Order of two Bloch levels at X in a square lattice with plane group p4mm

A particle in the infinite continuum has H = −∇² + V, with

V = 10 C₁
C₁ = cos 3x cos 2y + cos 2x cos 3y

Lengths are in units of a/2π and energies of (2πħ/a)²/2m, for a square of side a. Reciprocal vectors G = (h, j) have integer entries, and |G|² = h² + j².

At Bloch vector k = (1/2, 0), sector A is even under (x, y) → (−x, y) and (x, −y). Sector B is odd under (−x, y) and (−x, −y). Bound their lowest levels, E_A and E_B, and Δ = E_B − E_A.

Bounds are rounded outwards (lower ones down, upper ones up), and each term in a sum's upper bound is rounded up. Percentages, and bounds on Δ for this V, come from the printed numbers.

Term by term, V ≥ v = −(10×2) = −20.

Sector A has symmetrized waves of kinetic energy 0.25, 1.25, 2.25, …, of which five are needed.

function | kinetic energy t | mean square
f₁ = cos(x/2) | 0.25 | 1/2
f₂ = cos(5x/2) cos 2y | 10.25 | 1/4
f₃ = cos(3x/2) cos 3y | 11.25 | 1/4
f₄ = cos(5x/2) cos 3y | 15.25 | 1/4
f₅ = cos(7x/2) cos 2y | 16.25 | 1/4

C₁f₁ = (1/2) f₂ + (1/2) f₃ + (1/2) f₄ + (1/2) f₅
Vf₁ = 5 f₂ + 5 f₃ + 5 f₄ + 5 f₅

So f₁ has energy θ = 0.25, and squared couplings (after normalization) w₂ = 5²/2 = 12.5, w₃ = 5²/2 = 12.5, w₄ = 5²/2 = 12.5 and w₅ = 5²/2 = 12.5. W = V − v is nonnegative with mean 20 in f₁, so Cauchy–Schwarz gives W ≥ |Wf₁⟩⟨Wf₁|/⟨f₁, Wf₁⟩ (Aronszajn). This rank-one term lifts the lowest level of −∇² + v from −19.75 to at least E, for any E between that and the next level, −18.75, at which Σ w/(t + v − E) ≤ 20²/(E + 19.75) − 20. At E = −18.76 the left side is 12.5/9.01 + 12.5/10.01 + 12.5/14.01 + 12.5/15.01 ≤ 1.388 + 1.249 + 0.893 + 0.833 = 4.363 and the right is at least 384.04, so E_A ≥ −18.76. V averages 0 in f₂, so f₁ + u f₂ has energy (0.25 + 5 u + 5.125 u²)/(1 + 0.5 u²), and u = −0.45 gives E_A ≤ −0.87.

Sector B starts at t = 0.25, 1.25, 2.25, …, of which five are needed.

function | t | mean square
g₁ = sin(x/2) | 0.25 | 1/2
g₂ = sin(5x/2) cos 2y | 10.25 | 1/4
g₃ = sin(3x/2) cos 3y | 11.25 | 1/4
g₄ = sin(5x/2) cos 3y | 15.25 | 1/4
g₅ = sin(7x/2) cos 2y | 16.25 | 1/4

C₁g₁ = −(1/2) g₂ − (1/2) g₃ + (1/2) g₄ + (1/2) g₅
Vg₁ = −5 g₂ − 5 g₃ + 5 g₄ + 5 g₅

Here θ = 0.25, and w₂ = 5²/2 = 12.5, w₃ = 5²/2 = 12.5, w₄ = 5²/2 = 12.5 and w₅ = 5²/2 = 12.5. Now W has mean 20, and E = −18.76 lies between −19.75 and −18.75. The sum is 12.5/9.01 + 12.5/10.01 + 12.5/14.01 + 12.5/15.01 ≤ 1.388 + 1.249 + 0.893 + 0.833 = 4.363, against 20²/0.99 − 20 ≥ 384.04, so E_B ≥ −18.76. V averages 0 in g₂, so g₁ + u g₂ has energy (0.25 − 5 u + 5.125 u²)/(1 + 0.5 u²), and u = 0.45 gives E_B ≤ −0.87.

So far −17.89 ≤ Δ ≤ 17.89, which leaves the order open. Now let P project on a sector's n functions of least kinetic energy, listed above or not. Ritz's upper bound ignores the rest. Schur's lower bound keeps the couplings to them, but lowers V to −20 among them. Aronszajn's lowers W = V + 20 ≥ 0 to WP(PWP)⁻¹PW, and also bounds the second level, which Temple's inequality needs.

sector | n | Ritz (upper) | Schur | Aronszajn | Temple | (upper − best lower)/splitting | time
A | 1 | 0.25 | −18.76 | −18.76 | no bound | 1228% | 4 ms
A | 3 | 0.25 | −16.76 | −16.76 | no bound | 1099% | 4 ms
A | 7 | −0.82 | −13.92 | −12.97 | no bound | 785% | 3 ms
A | 16 | −3.57 | −6.00 | −5.38 | no bound | 117% | 4 ms
A | 37 | −4.12 | −4.26 | −4.26 | −8.71 | 9.0% | 7 ms
A | 82 | −4.21374 | −4.21413 | −4.21413 | −4.24784 | 0.025% | 13 ms
A | 181 | −4.21406883 | −4.21406885 | −4.21406885 | −4.21407107 | 1.3×10⁻⁶% | 50 ms
B | 1 | 0.25 | −18.76 | −18.76 | no bound | 1228% | 3 ms
B | 3 | 0.25 | −16.76 | −16.76 | no bound | 1099% | 3 ms
B | 7 | −1.01 | −14.06 | −12.97 | no bound | 773% | 4 ms
B | 16 | −4.30 | −8.06 | −7.03 | no bound | 176% | 4 ms
B | 37 | −5.62 | −5.83 | −5.81 | −9.43 | 12% | 6 ms
B | 82 | −5.76078 | −5.76166 | −5.76161 | −5.80109 | 0.054% | 14 ms
B | 181 | −5.76152486 | −5.76152491 | −5.76152492 | −5.76152940 | 3.2×10⁻⁶% | 50 ms

Hence −1.54745608 ≤ Δ ≤ −1.54745601, and B is lower. Among all the levels at this k (uncertified), E_A is band 2 and E_B is band 1.

First-order perturbation theory gives Δ = 0, missing the splitting. Second order gives 0.25 − 12.5/10 − 12.5/11 − 12.5/15 − 12.5/16 ≈ −3.751 for A, which is provably too high, by about 30% of |Δ|. For B it gives 0.25 − 12.5/10 − 12.5/11 − 12.5/15 − 12.5/16 ≈ −3.751, which is provably too high, by about 130% of |Δ|.

With λV in place of V, second order predicts Δ ≈ 0 at every λ.

λ | certified Δ
−1 | [1.54, 1.55]
0.25 | [−0.00236, −0.00235]
0.5 | [−0.126, −0.125]
1 | [−1.55, −1.54]
2 | [−4.90, −4.89]
4 | [−11.5, −11.4]